Weighted clusters for the spin-1/2 Heisenberg model on the bond-decorated honeycomb lattice

Spins 1/2 sit on the infinite honeycomb lattice with an extra site on every bond. Its 2D cell has five sites (A1, A2, B1 to B3), and B2(−1,0) is B2 shifted by (−1,0) cells. Each cell's six bonds are equivalent, with J = 1: A1–B1, A1–B2(−1,0), A1–B3(0,−1), A2–B1, A2–B2, A2–B3.
H = Σ J Sᵢ·Sⱼ counts each bond once, with ħ = 1. Bound the ground-state energy per site, e.

Bounds are rounded outwards (lower ones down, upper ones up), and a tiny safety margin can shift even round values. Unless stated otherwise, gaps and percentages come from the printed numbers.

Let c be the mean of ⟨S·S⟩ over the bonds. Then e = 1.2 c. Adding angular momenta shows 3c ≥ −5/4 on a three-arm star (A1, B1, B2(−1,0), B3(0,−1)). Multiplying by 0.4 gives e ≥ −0.5000.

Any state bounds e from above. These repeat a unit along the given cell vectors, perhaps with commuting or disjoint gates on top, so that interval arithmetic can evaluate them on the infinite lattice.
optimized unit | repeated by | e ≤
five unentangled spins | (1,0) (0,1) | −0.3 + 10⁻⁶
five spins with 6 commuting gates exp(−iθSᶻSᶻ), one a bond, in local axes | (1,0) (0,1) | −0.4423
one 15-site cluster | (1,1) (1,−2) | −0.4393
one 15-site cluster joined by two 4-site and one 3-site gate | (1,1) (1,−2) | −0.4612

For Anderson's cluster bound, spread one cell's total coupling, 6 for c, over the matching terms in a cluster, to make an operator W. Averaged over its symmetry copies, ⟨W⟩ = 5e in the ground state, so e ≥ λ/5 for its lowest eigenvalue λ. The weights can be tuned, and other terms added with weights that cancel over equivalent places, since neither changes that average. These are six of 36 clusters tried with tuned weights, each the best trade-off of bound and simplicity in its size range, except IV, picked as a weaker contrast:
I, A1 with its three neighbours: A1, B1, B2(−1,0), B3(0,−1)
II, B1 with its two neighbours and four further sites: B1, A1, A2, B2, B3, B2(−1,0), B3(0,−1)
III, A1 with its three neighbours and seven further sites: A1, B1, A2, B2(−1,0), B3(0,−1), A2(−1,0), A2(0,−1), B1(−1,0), B1(0,−1), B2(0,−1), B3(−1,0)
IV, a dodecagon: A1, B1, A2, B2, A1(1,0), B3(1,−1), A2(1,−1), B1(1,−1), A1(1,−1), B2(0,−1), A2(0,−1), B3(0,−1)
V, A1 with its three neighbours and nine further sites: A1, B1, B2(−1,0), B3(0,−1), A2, A2(−1,0), A2(0,−1), B2, B3, B1(−1,0), B1(0,−1), B2(0,−1), B3(−1,0)
VI, A1 with its three neighbours and ten further sites: A1, B1, B2(−1,0), B3(0,−1), A2(−1,0), A2(0,−1), B1(−1,0), B1(0,−1), B2(0,−1), B3(−1,0), A1(1,−1), A1(−1,1), A1(−1,0), A1(0,−1)

The table has certified lower bounds on e, with the number of free weights in brackets. The gap is from a row's best bound to the best trial state's energy, relative to that energy's magnitude, 0.4612.
cluster | sites | bonds | equal weights | tuned weights | added pair terms | added four-site terms | gap | seconds
I | 4 | 3 | −0.5001 | none free | none free | none free | 8.4% | <0.1
II | 7 | 6 | −0.4909 | −0.4861 (1) | −0.4793 (2) | −0.4792 (3) | 3.9% | <0.1
III | 11 | 10 | −0.5064 | −0.4804 (5) | −0.4705 (19) | not run | 2.0% | 0.4
IV | 12 | 12 | −0.5388 | none free | none free | none free | 17% | 0.1
V | 13 | 12 | −0.4848 | −0.4770 (2) | −0.4696 (5) | −0.4683 (29) | 1.5% | 7
VI | 14 | 13 | −0.5504 | −0.4802 (6) | −0.4691 (30) | not run | 1.7% | 5
On V, tuned weights close 33% of the gap from −0.4848, added pair terms 31% and added four-site terms 5.5%. The 11 sites of III beat the 12 of IV by 0.0683.

Number the sites of V from 1 to 13. Each row's terms share its weight evenly.
for | terms | equal weight | mean in a ground state of that W | tuned weight
c | 1–2, 1–3, 1–4 | 1.5 | −0.394 | 2.9
c | 2–5, 3–6, 4–7 | 1.5 | −0.332 | 1.5
c | 5–8, 5–9, 6–10, 6–13, 7–11, 7–12 | 3 | −0.445 | 1.6
Equal weights let c be −0.445 on 5–8 but −0.332 on the equivalent 2–5. Tuning gives these two terms the weights 0.27 and 0.50, and both means become −0.398 in a mixture of the tuned W's lowest states. For total Sᶻ = 1/2, 3/2, 5/2, 7/2, 9/2, W's lowest levels are −2.3852, −2.3852, −2.3852, −1.8868, −1.2372, and no other sector goes below the least of them. With these rounded weights, interval Cholesky factorization proves W ≥ −2.3853, so e ≥ −0.4771. The table's −0.4770 comes from a separate certificate, with the weights tuned to seven decimals.

That optimum still tells apart operators that the lattice makes equivalent. Added terms equalize the sets (a) and (b) in turn.
set | added terms | mean just before its turn | weight
(a) | S·S on 1–8, 1–9, 1–10, 1–11, 1–12, 1–13 | −0.139 | 1.24
(a) | S·S on 2–6, 2–7, 3–5, 3–7, 4–5, 4–6 | −0.171 | −1.24
(b) | S·S on 2–3, 2–4, 3–4 | 0.202 | −1.02
(b) | S·S on 2–8, 2–9, 3–10, 3–13, 4–11, 4–12 | 0.218 | 0.87
(b) | S·S on 8–9, 10–13, 11–12 | 0.250 | 0.15
The three earlier weights are now 4.3, 1.14, 0.56. With this rounding, W ≥ −2.3481, so e ≥ −0.4697, a gain of 0.0074. With unrounded weights, the two steps bring 59% and 41% of the gain. The table's −0.4696 comes from a separate certificate, with the weights tuned to seven decimals.

The best lower bound is the table's entry for V with added four-site terms, whose certificate isn't printed. So −0.4683 ≤ e ≤ −0.4612, which is 0.1612 to 0.1683 below the unentangled state's −0.3. Quantum Monte Carlo on 980 sites at temperature 1/40 gives an uncertified −0.4644 ± 0.0001, 55% of the way from the lower bound to the upper.